The equation of state of the Hubbard model on the kagome strip

Spin-½ electrons move on an infinite one-dimensional lattice with sites A, B, C, D and E in each cell. Each cell's bonds, with the far end's cell offset in brackets, are of three types:
  α (spokes): A–B, A–C, A–D, A–E, with t = 1
  β (edges): B–D, C–E, with t = 1.5
  γ (edges): D–B(1), E–C(1), with t = 1.5
Coordination numbers are 4 for A, and 3 for B, C, D and E.

  H = −Σ_bonds t T_ij + Σ_sites U d_i,

with T_ij = Σ_σ (c†_iσ c_jσ + h.c.), n_i = n_i↑ + n_i↓ and d_i = n_i↑ n_i↓. Here U = 6. Let e(n) be the ground-state energy per site at n electrons per site. What do bounds on it prove about the chemical potential, the charge gap at n = 4/5 and phase separation?

Bounds are rounded outwards (lower ones down, upper ones up), and the lines' intercepts down; a tiny safety margin can shift even round values. Percentages come from the printed numbers.

Lower bounds come from Anderson's argument. In a symmetry-averaged state equivalent terms have equal means, so one cell of H − μ Σ n_i has the same mean as any cluster operator h with the same total coefficient for each type of term. That mean is at least the lowest level of h over all particle numbers. The equivalent sites are B ~ C ~ D ~ E. The coefficients are optimized on the sites A0 B0 D0 B1, and then on D0 E0 A1 B1 C1 D1 E1 B2, there with T_ij and S_i·S_j allowed on further pairs (S_i the spin at i), in 20 s a point. Sites are named by position, so B1 is site B of cell 1. Upper bounds are from matrix-product states of bond dimension up to 56. The gap between the two is given relative to the energy that the upper bound gains over uncorrelated sites, filled at random so as to minimize just the on-site terms.

At n = 4/5, with sites numbered from 1 as listed, the coefficients on four sites, at μ = 2, round to
  h = −0.99 T_12 − 3.01 T_13 − 3 T_23 − 3 T_34 + 6 d_1 + 4.5 d_2 + 18.12 d_3 + 1.38 d_4 − 2 n_1 − 2.33 n_2 − 5.74 n_3 + 0.07 n_4.
With 0, 1, 2, … electrons the lowest levels are about 0.00, −9.52, −15.30, −15.878, −15.879, −14.66, −11.17, −4.53, 10.00. The proved minimum gives e ≥ [−15.8787 + 2 × 4]/5 ≥ −1.576.

The table's other lower bounds, including all those on 8 sites, come from separate certificates that are not shown. Unless stated otherwise, what follows uses the better lower bound in each row. Each certificate holds at every density, as a line of slope μ below e(n).
n | lower bound, 4 sites | lower bound, 8 sites | upper bound | uncorrelated sites | gap | the better bound's line
1/5 | −0.801 | −0.771 | −0.715 | 0 | 7.8% | −0.054 − 3.585n
2/5 | −1.451 | −1.300 | −1.175 | 0 | 11% | −0.514 − 1.967n
4/5 | −1.576 | −1.452 | −1.327 | 0 | 9.4% | −2.566 + 1.392n
1 | −1.116 | −1.005 | −0.842 | 0 | 19% | −4.168 + 3.163n
6/5 | −0.280 | −0.130 | 0.035 | 1.200 | 14% | −6.366 + 5.196n
8/5 | 2.550 | 2.565 | 2.642 | 3.600 | 8.0% | −10.287 + 8.032n
9/5 | 4.199 | 4.199 | 4.242 | 4.800 | 7.7% | −12.001 + 9n
Exactly, e(0) = 0 and e(2) = 6.

Since e is convex, its slopes on either side of n lie between those of any chords to a lower and a higher density. The best chords give:
  n = 1/5: μ ≥ (−0.771 − 0)/0.2 ≥ −3.86 and μ ≤ (−1.175 + 0.771)/0.2 ≤ −2.02
  n = 2/5: μ ≥ (−1.300 + 0.715)/0.2 ≥ −2.93 and μ ≤ (−1.327 + 1.300)/0.4 ≤ −0.06
  n = 4/5: μ ≥ (−1.452 + 1.175)/0.4 ≥ −0.70 and μ ≤ (−0.842 + 1.452)/0.2 ≤ 3.05
  n = 1: μ ≥ (−1.005 + 1.327)/0.2 ≥ 1.61 and μ ≤ (0.035 + 1.005)/0.2 ≤ 5.20
  n = 6/5: μ ≥ (−0.130 + 0.842)/0.2 ≥ 3.56 and μ ≤ (2.642 + 0.130)/0.4 ≤ 6.93
  n = 8/5: μ ≥ (2.565 − 0.035)/0.4 ≥ 6.32 and μ ≤ (4.242 − 2.565)/0.2 ≤ 8.39
  n = 9/5: μ ≥ (4.199 − 2.642)/0.2 ≥ 7.78 and μ ≤ (6 − 4.199)/0.2 ≤ 9.01
The charge gap at n = 4/5, the jump of the slope, is at most 3.05 + 0.70 = 3.75. Chords cannot show that it is positive.

If two densities coexist, e is linear between them. That rules out these pairs, and any that enclose them:
  0 and 2/5: mixed with weights 1/2 and 1/2, they have energy at least −0.650, but e(1/5) ≤ −0.715;
  1/5 and 4/5: mixed with weights 2/3 and 1/3, they have energy at least −0.998, but e(2/5) ≤ −1.175;
  2/5 and 1: mixed with weights 1/3 and 2/3, they have energy at least −1.104, but e(4/5) ≤ −1.327;
  4/5 and 6/5: mixed with weights 1/2 and 1/2, they have energy at least −0.791, but e(1) ≤ −0.842;
  1 and 8/5: mixed with weights 2/3 and 1/3, they have energy at least 0.185, but e(6/5) ≤ 0.035;
  6/5 and 9/5: mixed with weights 1/3 and 2/3, they have energy at least 2.756, but e(8/5) ≤ 2.642;
  8/5 and 2: mixed with weights 1/2 and 1/2, they have energy at least 4.282, but e(9/5) ≤ 4.242.

At a given μ the density minimizes e − μn. A line a + sn and a trial value Φ of e − μn then require a + (s − μ)n ≤ Φ.
  At μ = −1 the state with n = 2/5 reaches −0.775, so n ≥ (−0.775 + 0.054)/(−3.585 + 1) ≥ 0.27 and n ≤ (−0.775 + 2.566)/(1.392 + 1) ≤ 0.75.
  At μ = 1.5 the state with n = 4/5 reaches −2.527, so n ≥ (−2.527 + 0.514)/(−1.967 − 1.5) ≥ 0.58 and n ≤ (−2.527 + 4.168)/(3.163 − 1.5) ≤ 0.99.
  At μ = 4 the state with n = 1 reaches −4.842, so n ≥ (−4.842 + 2.566)/(1.392 − 4) ≥ 0.87 and n ≤ (−4.842 + 6.366)/(5.196 − 4) ≤ 1.28.
  At μ = 6.5 the state with n = 6/5 reaches −7.765, so n ≥ (−7.765 + 4.168)/(3.163 − 6.5) ≥ 1.07 and n ≤ (−7.765 + 10.287)/(8.032 − 6.5) ≤ 1.65.